BH₂⁶⁺ as an equilateral triangle, lowest π state: a lower bound from the local energy, built term by term

An electron moves around these fixed nuclei, with positions (x, y, z) in bohr:
  1: charge 5 at (0.011, 0, 0)
  2: charge 1 at (−0.682, 0.4, 0)
  3: charge 1 at (−0.682, −0.4, 0)
E is the lowest level that is odd in z. In atomic units, without the constant repulsion between the nuclei, H = −∇²/2 + V, where V is the sum over the nuclei of −(charge)/(distance from the nucleus). The lowest such state is χ = z times a positive function, as it has no nodes beyond those that its symmetry forces. Since ∇²χ = 0, ∇²(χf) = χΔf, where Δf = ∇²f + 2∇χ·∇f/χ.
A variational calculation with many Gaussians gives E ≈ −5.043 (computed). The task is to prove a lower bound without a basis set.

Terms that are alike share a coefficient, and are written as sums:
  Σ is over all the nuclei
  Σ_A is over nucleus 1
  Σ_B is over nuclei 2 and 3
  Σ_K is over the pairs (1, 2) and (1, 3), 0.80 apart
  Σ_L is over the pair (2, 3), 0.80 apart
  Σ_T is over the triple (1, 2, 3)
Inside a sum, a, b and d are the electron's distances from the first, second and third nucleus. So |∇a| = 1 and Δa = 4/a, and c = ∇a·∇b is the cosine of the angle between the directions to the two nuclei. Also r² = x² + y² + z².

The local energy of φ = χ exp(−S) is
  W = Hφ/φ = V + ΔS/2 − |∇S|²/2.
For any state ψ of this symmetry, integration by parts gives ⟨ψ|H − W|ψ⟩ = ∫|∇ψ − ψ∇φ/φ|²/2 ≥ 0, so E ≥ inf W (Barta's inequality). Here S must be finite inside the region. It may have cusps, but no kink across a surface, which would add a delta function to W. W is concave in the coefficients of S, so optimizing them is a convex problem with one constraint for each configuration, and only a few constraints are active. Adding a multiple of f to S changes W at the rate Δf/2 − ∇S·∇f. It can raise the best bound by at most its coefficient times the sum of these rates, weighted by the active constraints' Lagrange multipliers. Limits are for ε → 0⁺. Where W diverges, the constraint is that its leading coefficient is not negative, and the rates are those of that coefficient. The rates use the printed coefficients. Multipliers and optimized values are only computed. The multipliers add up to 1, apart from those where W diverges, and negligible ones are left out. “Proved” means that W ≥ the bound was verified for all configurations by interval arithmetic on boxes, with 1/r as a coordinate far away, and with each pole bounded through its coefficient. Proved bounds are rounded down, and the gaps and their percentages come from the bounds and E as printed.

Start with S = α Σ_A(a) + β Σ_B(a), a product of orbitals on all the nuclei. W's poles at the nuclei must not be negative, so α ≥ 5/2 and β ≥ 1/2. But far away all the ∇a are parallel, so |∇S|² tends to at least 49/4, and the best bound is only −49/8. S needs each cusp only near its own nucleus.

Each new term comes from a scan of simple ones, with additive constants sized from the variational calculation. Every candidate in turn is added, with all the coefficients roughly optimized, and one is picked by how close its bound comes to the computed E, with a penalty for a long formula. The other candidates shown are sampled afterwards, favouring those that gain, but leaving out any that beat it or nearly tie. Pairs of the candidates shown are tried too, though some may be skipped. A pair is kept only if it looks clearly better than those tried that include the term picked and have no tiny coefficient. The search also tries dropping a term that it added earlier. These tries are reported only when they are adopted.

Round 1. About 190 candidates are tried for a term γf, including these:
  f = Σ_T(abd/(a + b + d)³).
  f = x/√(0.2 + r²), Δf = 3r²x/((0.2 + r²)²√(0.2 + r²)) − 7x/((0.2 + r²)√(0.2 + r²)).
  f = Σ_K(1/(a² + b²)), Δf = Σ_K(−20/(a² + b²)² + 8a²/(a² + b²)³ + 8b²/(a² + b²)³ + 16abc/(a² + b²)³).
  f = z²/(0.2 + r²), Δf = 6/(0.2 + r²) − 18z²/(0.2 + r²)² + 8r²z²/(0.2 + r²)³.
  f = ln(Σ(exp(−2.5a))), for which, with m for the sum, ∇m = Σ((−2.5 exp(−2.5a))∇a), Δm = Σ((6.25 − 10/a) exp(−2.5a)) and Δf = Δm/m − |∇m|²/m².
  f = ln(0.03 Σ_A(exp(−1.2a)) + Σ_B(exp(−1.2a))).
  f = ln(5 Σ_A(exp(−1.2a)) + Σ_B(exp(−1.2a))).
With all the coefficients optimized again:
  f | best γ | bound
  Σ_T(abd/(a + b + d)³) | 5.8 | −5.52
  x/√(0.2 + r²) | no gain (meaning under about 1% of what is left to gain)
  Σ_K(1/(a² + b²)) | no gain
  z²/(0.2 + r²) | no gain
  ln(Σ(exp(−2.5a))) | −0.27 | −5.20
  ln(0.03 Σ_A(exp(−1.2a)) + Σ_B(exp(−1.2a))) | −0.47 | −5.65
  ln(5 Σ_A(exp(−1.2a)) + Σ_B(exp(−1.2a))) | −1.2 | −5.11
Keep ln(5 Σ_A(exp(−1.2a)) + Σ_B(exp(−1.2a))), so that S = α Σ_A(a) + β Σ_B(a) + γ ln(5 Σ_A(exp(−1.2a)) + Σ_B(exp(−1.2a))).
With γ = −1.21, β = 0.13 and α = 1.32, E ≥ −5.119 is proved, which leaves a gap of 0.076 to the computed E.
At the optimum, the active constraints are:
  (1) (−0.44, 0, 0.73), 0.86 from nucleus 1: multiplier 0.75
  (2) (0.5, 0, 0), 0.49 from nucleus 1: multiplier 0.25

Round 2. About 170 candidates are tried for a term δf, including these:
  f = ln(0.03 Σ_A(exp(−3a)) + Σ_B(exp(−3a))).
  f = Σ_B(ln(0.2 + a²)), Δf = Σ_B(10/(0.2 + a²) − 4a²/(0.2 + a²)²).
  f = Σ_K(ln(0.5 + (a − b)²)), Δf = Σ_K(8(a − b)/(a(0.5 + (a − b)²)) − 8(a − b)/(b(0.5 + (a − b)²)) + 4(1 − c)/(0.5 + (a − b)²) + 8(a − b)²(c − 1)/(0.5 + (a − b)²)²).
  f = Σ_K(a/(a + b)), Δf = Σ_K(4/(a(a + b)) − 2(3 + c)/(a + b)² − 4a/(b(a + b)²) + 4a(1 + c)/(a + b)³).
  f = x²y²/(2 + r²)², Δf = 2x²/(2 + r²)² + 2y²/(2 + r²)² − 52x²y²/(2 + r²)³ + 24r²x²y²/(2 + r²)⁴.
  f = Σ_K(ln(a + b)), Δf = Σ_K(4/(a(a + b)) + 4/(b(a + b)) − 2(1 + c)/(a + b)²).
With all the coefficients optimized again:
  f | rates at (1), (2) | weighted sum | best δ | bound
  ln(0.03 Σ_A(exp(−3a)) + Σ_B(exp(−3a))) | −0.28, 3.3 | 0.62 | 0.011 | −5.108
  Σ_B(ln(0.2 + a²)) | 0.36, −4.4 | −0.83 | −0.035 | −5.093
  Σ_K(ln(0.5 + (a − b)²)) | 3.5, −6.6 | 0.98 | 0.0023 | −5.113
  Σ_K(a/(a + b)) | −0.50, 0.74 | −0.19 | −0.035 | −5.111
  x²y²/(2 + r²)² | 0.026, 0.049 | 0.032 | 0.083 | −5.113
  Σ_K(ln(a + b)) | −1.0, −1.5 | −1.1 | −0.046 | −5.066
Keep Σ_K(ln(a + b)), so that S = α Σ_A(a) + β Σ_B(a) + γ ln(5 Σ_A(exp(−1.2a)) + Σ_B(exp(−1.2a))) + δ Σ_K(ln(a + b)).
With δ = −0.045, γ = −1.2, β = 0.154 and α = 1.364, E ≥ −5.067 is proved, which leaves a gap of 0.024.
At the optimum, the active constraints are:
  (1) (−0.39, 0, 0.83), 0.92 from nucleus 1: multiplier 0.99
  (2) (−1.4, 0, 0), 0.82 from nuclei 2 and 3: multiplier 0.01
  (3) (0.011 + ε, 0, 0), on nucleus 1: εW → 2α − 2.08γ + 5δ − 5 (to three digits), multiplier 0.32

Round 3. About 170 candidates are tried for a term ηf, including these:
  f = 1/Σ(1/(0.3 + a)), for which, with m for the sum, ∇m = Σ((−1/(0.3 + a)²)∇a), Δm = Σ(2/(0.3 + a)³ − 4/(a(0.3 + a)²)) and Δf = 2|∇m|²/m³ − Δm/m².
  f = x/(2 + r²), Δf = 8r²x/(2 + r²)³ − 14x/(2 + r²)².
  f = Σ_L(ab/(a + b)), Δf = Σ_L(4a/(b(a + b)) + 4b/(a(a + b)) + 2c/(a + b) − 2a(3 + c)/(a + b)² − 2b(3 + c)/(a + b)² + 4ab(1 + c)/(a + b)³).
  f = Σ_L(ln(a² + b²)), Δf = Σ_L(20/(a² + b²) − 4a²/(a² + b²)² − 4b²/(a² + b²)² − 8abc/(a² + b²)²).
  f = Σ_K(1/(a + b)), Δf = Σ_K(−4/(a(a + b)²) − 4/(b(a + b)²) + 4(1 + c)/(a + b)³).
One more from the sample is left out, because its weighted sum of rates is unreliable.
With all the coefficients optimized again:
  f | rates at (1), (2), (3) | weighted sum | best η | bound
  1/Σ(1/(0.3 + a)) | −0.13, −0.19, 0.84 | 0.14 | 0.017 | −5.0635
  x/(2 + r²) | 0.33, 0.46, 0 | 0.33 | 0.0059 | −5.0637
  Σ_L(ab/(a + b)) | −0.083, −0.20, 0 | −0.084 | −0.047 | −5.0616
  Σ_L(ln(a² + b²)) | −0.68, −1.1, 0 | −0.68 | −0.0023 | −5.0640
  Σ_K(1/(a + b)) | 1.3, 1.3, −6.2 | −0.68 | −0.022 | −5.0537
Keep Σ_K(1/(a + b)), so that S = α Σ_A(a) + β Σ_B(a) + γ ln(5 Σ_A(exp(−1.2a)) + Σ_B(exp(−1.2a))) + δ Σ_K(ln(a + b)) + η Σ_K(1/(a + b)).
With η = −0.022, δ = −0.081, γ = −1.214, β = 0.166 and α = 1.3738, E ≥ −5.054 is proved, which leaves a gap of 0.011.
At the optimum, the active constraints are:
  (1) (−0.3, 0, 0.9), 0.95 from nucleus 1: multiplier 0.6
  (2) (−1.7, 0, 0), 1.1 from nuclei 2 and 3: multiplier 0.17
  (3) (−0.32, 0, 0.36), 0.49 from nucleus 1: multiplier 0.16
  (4) (0.21, 0, 0), 0.20 from nucleus 1: multiplier 0.07

Round 4. About 160 candidates are tried for a term ζf, including these:
  f = Σ_T(ln(a + b + d)).
  f = x/(0.2 + r²)², Δf = 24r²x/(0.2 + r²)⁴ − 28x/(0.2 + r²)³.
  f = Σ_B(ln(0.2 + a)), Δf = Σ_B(4/(a(0.2 + a)) − 1/(0.2 + a)²).
  f = x²/√(0.2 + r²), Δf = −9x²/((0.2 + r²)√(0.2 + r²)) + 3r²x²/((0.2 + r²)²√(0.2 + r²)) + 2/√(0.2 + r²).
  f = x²y²/(2 + r²)³, Δf = 2x²/(2 + r²)³ + 2y²/(2 + r²)³ − 78x²y²/(2 + r²)⁴ + 48r²x²y²/(2 + r²)⁵.
  f = ln(2 Σ_A(exp(−3a)) + Σ_B(exp(−3a))).
  f = Σ_K((a − b)²), Δf = Σ_K(20 − 8a/b − 8b/a − 4c).
The rates are left out, because not all their weighted sums are reliable.
With all the coefficients optimized again:
  f | best ζ | bound
  Σ_T(ln(a + b + d)) | no gain
  x/(0.2 + r²)² | no gain
  Σ_B(ln(0.2 + a)) | −0.00085 | −5.0536
  x²/√(0.2 + r²) | −0.0044 | −5.0528
  x²y²/(2 + r²)³ | 0.021 | −5.0536
  ln(2 Σ_A(exp(−3a)) + Σ_B(exp(−3a))) | 0.029 | −5.0481
  Σ_K((a − b)²) | −0.0074 | −5.0525
Keep ln(2 Σ_A(exp(−3a)) + Σ_B(exp(−3a))), so that S = α Σ_A(a) + β Σ_B(a) + γ ln(5 Σ_A(exp(−1.2a)) + Σ_B(exp(−1.2a))) + δ Σ_K(ln(a + b)) + η Σ_K(1/(a + b)) + ζ ln(2 Σ_A(exp(−3a)) + Σ_B(exp(−3a))).
With ζ = 0.03, η = −0.021, δ = −0.08, γ = −1.4, β = 0.1524 and α = 1.2634, E ≥ −5.0483 is proved, which leaves a gap of 0.0053.

In all, S = 1.2634 Σ_A(a) + 0.1524 Σ_B(a) − 1.4 ln(5 Σ_A(exp(−1.2a)) + Σ_B(exp(−1.2a))) − 0.08 Σ_K(ln(a + b)) − 0.021 Σ_K(1/(a + b)) + 0.03 ln(2 Σ_A(exp(−3a)) + Σ_B(exp(−3a)))
gives E ≥ −5.0483. The gap is 0.11% of the binding energy, −E.